Diffusion coefficient of a lattice gas whose particles have two internal states

Each site of an infinite chain is empty (0) or holds one particle, in state X or Y. Strings of adjacent sites change at these rates, which add where two rules make the same change:
X0 ⇌ 0X: 4 both ways
X ⇌ Y: 1 both ways
XY ⇌ YY: 1 both ways
YX ⇌ YY: 1 both ways
In equilibrium the sites are independent, and 0, X, Y have probabilities 3/5, 1/5, 1/5. Particles are conserved, so there is no gap: if nothing else is conserved, hydrodynamics predicts that a wave of small wave number k relaxes at the rate Dk². Bound the Green–Kubo coefficient D.

Bounds are rounded outwards (lower ones down, upper ones up). Percentages come from the printed bounds, and the one after “at least” is rounded down.

The density is 2/5, and the particle number's variance per site is χ = 6/25. By the Varadhan–Spohn formula, Dχ is the infimum of ΣPc(d + δG)². The sum is over the forward moves, of probability P, rate c and particle displacement d, and δG is the change in any weighted count G of local patterns. G = 0 gives Dχ ≤ (3/25)(4) = 12/25, so D ≤ 2.

Upper bounds. Let N count a pattern, with * for any site. Scaling one count optimally removes b²/A, where b = ΣPc·d·δG and A = ΣPc·δG². For G = N(XY) − N(YX), the flux Pc splits by (d, δG), apart from (0, 0), as (0, −1): 9/125, (0, 1): 9/125, (1, 0): 192/625, (1, 1): 96/625, (1, 2): 12/625. The distinct gains from a pattern of up to 3 sites that contains no 0, alone or less its mirror image:
G | b | A | D ≤
N(XY) | 12/125 | 1/5 | 1.808
N(XXY) | 12/625 | 148/3125 | 1.968
N(XYY) | 12/625 | 194/3125 | 1.976
N(XY) − N(YX) | 24/125 | 234/625 | 1.590
N(XXY) − N(YXX) | 24/625 | 0.08218 | 1.926
N(XYY) − N(YYX) | 24/625 | 0.1091 | 1.944
Together, N(XY) − N(YX), N(X*Y) − N(Y*X) and N(XYY) − N(YYX) have A = [[5850,−2400,1320], [−2400,6900,660], [1320,660,1704]]/15625 and b = (24/125, 0, 24/625). The weights −A⁻¹b = (−0.685, −0.265, 0.281) remove b·A⁻¹b, and give D ≤ 1.497.

Lower bounds. Take other reversible rates a, of either sign, on the same moves, such that forward minus backward rates in a window equal h(window less its last site) − h(window less its first). Then ΣPa·δG = 0 for every G, and Cauchy–Schwarz gives Dχ ≥ (ΣPad)²/Σ(Pa²/c).
With each rule padded to 2 sites (an odd extra site goes on the right), take a = 1 for X0→0X (c = 4), 1 for XY→YY (c = 2), −1 for YX→YY (c = 1), and otherwise 0. Here c counts only the rules as padded. Then h = [X], where brackets test a pattern. So Dχ ≥ (3/25)²/(9/100), and D ≥ 2/3.
With each rule padded to 3 sites (an odd extra site goes on the right), take a = 5 for X00→0X0 (c = 4), 5 for X0X→0XX (c = 4), 5 for X0Y→0XY (c = 4), 2 for 0XX→0YX (c = 1), 2 for 0XY→0YY (c = 1), −2 for XX0→XY0 (c = 1), −3 for YX0→YY0 (c = 2), −1 for YXX→YYX (c = 2), −1 for YXY→YYY (c = 2), 1 for XY0→YY0 (c = 1), 1 for XYX→YYX (c = 1), 1 for XYY→YYY (c = 1), and otherwise 0. Here c counts only the rules as padded. Then h = 5[X*] − 2[XX] − 2[XY] + 2[YX] + 2[YY]. So Dχ ≥ (3/5)²/(597/500), and D ≥ 250/199.

Optimizing over all patterns, or all such rates, within a window:
sites | independent choices of a | D ≥ | D ≤ | seconds
2 | 1 | 0.6666 | 1.590 | <0.01
3 | 3 | 1.2568 | 1.497 | 0.01
4 | 10 | 1.324 | 1.477 | 0.05
5 | 28 | 1.429 | 1.473 | 0.6
6 | 87 | 1.442 | – | 0.8

So 1.442 ≤ D ≤ 1.473, a width of 2.1% of the upper bound. The uncorrelated estimate G = 0 is too high by at least 35%. With the same rates at other densities (a on 5 sites, G on 4):
density | bound from G = 0 | D ≥ | D ≤
2/29 | 2.000 | 1.878 | 1.896
2/11 | 2.000 | 1.704 | 1.739
2/3 | 2.000 | 1.171 | 1.216
6/7 | 2.000 | 1.022 | 1.060